Band minimum with anisotropic spin–orbit coupling, in a hexagonal lattice with plane group p3m1

A spin-½ particle in the infinite plane has H = p² + 0.8 p₁σy − 0.4 p₂σx + V, where p₁ and p₂ are the components of −i∇ along ∇x and across it (on the side of ∇y), and

V = −0.6 C₁ − 0.2 C₂
C₁ = sin x − sin y − sin(x − y)
C₂ = sin(3x − 2y) − sin(3x − y) + sin(2x − 3y) − sin(2x + y) − sin(x − 3y) + sin(x + 2y)

The coordinates are the phases bᵢ·r of the cell's reciprocal basis, so ∇² = ∂x² + ∂x∂y + ∂y², with energies in units of ħ²b₁²/2m. Reciprocal vectors G = (h, j) have integer entries, and |G|² = h² + hj + j². Bound its least energy E₁ over all Bloch vectors.

Bounds are rounded outwards (lower ones down, upper ones up), and squared distances are rounded up. Percentages come from the printed numbers.

Term by term V ≥ −(0.6×3 + 0.2×6) = −3, and subdividing the cell proves V ≥ v = −1.52. First bound E₀, the least energy of p² + V, whose eigenfunction is positive and so fully symmetric.

function | t = p² | mean square
f₁ = 1 | 0 | 1
f₂ = cos x + cos y + cos(x − y) | 1 | 3/2
f₃ = sin x − sin y − sin(x − y) | 1 | 3/2
f₄ = cos(2x − y) + cos(x − 2y) + cos(x + y) | 3 | 3/2
f₅ = cos 2x + cos 2y + cos(2x − 2y) | 4 | 3/2
f₆ = cos(3x − 2y) + cos(3x − y) + cos(2x − 3y) + cos(2x + y) + cos(x − 3y) + cos(x + 2y) | 7 | 3
f₇ = sin(3x − 2y) − sin(3x − y) + sin(2x − 3y) − sin(2x + y) − sin(x − 3y) + sin(x + 2y) | 7 | 3
f₈ = cos 3x + cos 3y + cos(3x − 3y) | 9 | 3/2
f₉ = cos(4x − 2y) + cos(2x − 4y) + cos(2x + 2y) | 12 | 3/2
f₁₀ = cos(4x − 3y) + cos(4x − y) + cos(3x − 4y) + cos(3x + y) + cos(x − 4y) + cos(x + 3y) | 13 | 3

C₁f₁ = f₃
C₂f₁ = f₇
Vf₁ = −0.6 f₃ − 0.2 f₇
C₁f₃ = (3/2) f₁ − f₂ + f₄ − (1/2) f₅
C₂f₃ = −f₄ + f₅ + (1/2) f₆ − f₈ − f₉ + (1/2) f₁₀
Vf₃ = −0.9 f₁ + 0.6 f₂ − 0.4 f₄ + 0.1 f₅ − 0.1 f₆ + 0.2 f₈ + 0.2 f₉ − 0.1 f₁₀

Orthogonal to f₁ and f₃, p² + V ≥ t + v ≥ 1 − 1.52 = −0.52. So E = −0.846 is a lower bound if the Schur complement of p² + V − E on f₁ and f₃ is nonnegative. Each other function lowers that by at most the product of its couplings over t + v − E, which leaves [[a, b], [b, c]], with
a = 0.846 − 0.12/6.326 ≥ 0.827
c = 2.769 − 0.54/0.326 − 0.24/2.326 − 0.015/3.326 − 0.03/6.326 − 0.06/8.326 − 0.06/11.326 − 0.03/12.326 ≥ 0.9851
b = −0.9
As a > 0 and ac ≥ b², E₀ ≥ −0.846. From above, f₁ + u f₃ has energy (−1.8 u + 1.5 u²)/(1 + 1.5 u²), and u = 0.43 gives E₀ ≤ −0.388. More functions give −0.4788 ≤ E₀ ≤ −0.4787.

Without V the least energy is min [p² − 0.8 |p|] = −0.16, so E₁ ≥ −1.680. Multiplying the minimizing spinor plane wave by that eigenfunction gives E₁ ≤ E₀ − 0.16 ≤ −0.638. Completing squares, H = (p₁ + 0.4σy)² + (p₂ − 0.2σx)² − 0.2 + V. A gauge field, even a matrix one, can't bring the kinetic energy below that of the spinor's modulus, so this diamagnetic inequality gives E₁ ≥ E₀ − 0.2 ≥ −0.679. Or give a share s of p² to the spin terms and the rest to V, and add the two parts' least energies. These rows include the best of s = 0.1, 0.2, …, 0.9:

s | spin part ≥ | lattice part ≥ | E₁ ≥
0.3 | −0.534 | −0.601 | −1.135
0.5 | −0.320 | −0.708 | −1.028
0.7 | −0.229 | −0.845 | −1.074

V's symmetries that keep the two axes, with the spin turned to match, and time reversal leave 1/4 of the zone, a quadrilateral with corners Γ = (0, 0), M = (1/2, 0), K = (1/3, 1/3) and K′ = (−1/3, 2/3). Keep 146 spinor waves, and use H ≥ p² − 0.8 |p| − 1.52 on the rest, with |p| ≥ |G| − max |k|, in a Schur complement at energy 0.4, to get a lower matrix. Cut the domain into cells, and let μ be the lower matrix's least eigenvalue at k, which is at most the lowest band there. For any point c, μ − |k − c|² is concave in k, so its least value at the corners bounds the whole cell. With rounded entries, eight triangles give E₁ ≥ −0.706:

corners | μ there | c | squared distance to c | least difference
(−1/6, 1/3), (−1/12, 5/12), K′ | −0.635, −0.636, −0.650 | (−0.26, 0.53) | 0.030, 0.025, 0.015 | −0.665
(−1/6, 1/3), (1/6, 1/6), (−1/12, 5/12) | −0.635, −0.651, −0.636 | (0.03, 0.23) | 0.030, 0.015, 0.027 | −0.666
(−1/12, 5/12), (0, 1/2), K′ | −0.636, −0.633, −0.650 | (−0.2, 0.6) | 0.026, 0.030, 0.014 | −0.664
Γ, (1/6, 1/6), (−1/6, 1/3) | −0.626, −0.651, −0.635 | (0.03, 0.18) | 0.039, 0.018, 0.033 | −0.669
Γ, M, (1/6, 1/6) | −0.626, −0.657, −0.651 | (0.28, 0) | 0.079, 0.049, 0.022 | −0.706
(1/6, 1/6), (0, 1/2), (−1/12, 5/12) | −0.651, −0.633, −0.636 | (0.1, 0.3) | 0.014, 0.030, 0.026 | −0.665
(1/6, 1/6), K, (0, 1/2) | −0.651, −0.650, −0.633 | (0.2, 0.3) | 0.024, 0.024, 0.040 | −0.675
(1/6, 1/6), M, K | −0.651, −0.657, −0.650 | (0.35, 0.15) | 0.031, 0.023, 0.031 | −0.682

Ritz's value at (13/32, 0), found by the bisection below, gives E₁ ≤ −0.659331. The slack is the distance to the best upper bound, as a share of E₀ − E₁ ≈ 0.181. Now bisect the worst cell repeatedly, each half keeping its parent's bound if that is better. Here the corner values and distances aren't rounded.

method | E₁ ≥ | slack | time
diamagnetic | −0.679 | 11% | –
sharing, s = 0.5 | −1.028 | 204% | –
two triangles | −0.753 | 52% | 30 ms
eight triangles | −0.705 | 25% | 0.2 s
30 triangles | −0.6626 | 1.8% | 0.8 s
120 triangles | −0.659415 | 0.046% | 3.4 s

So −0.659415 ≤ E₁ ≤ −0.659331. At Γ the band is at least −0.626, so the minimum isn't there. The spin terms gain between 1.12 and 1.13 times what they do without V. At other couplings:

spin–orbit terms times | E₀ − E₁ | without V | a near-best k
0.5 | [0.046, 0.047] | 0.040 | (0.20, 0)
1 | [0.180, 0.181] | 0.160 | (0.41, 0)
1.5 | [0.394, 0.395] | 0.360 | (0.38, 0.13)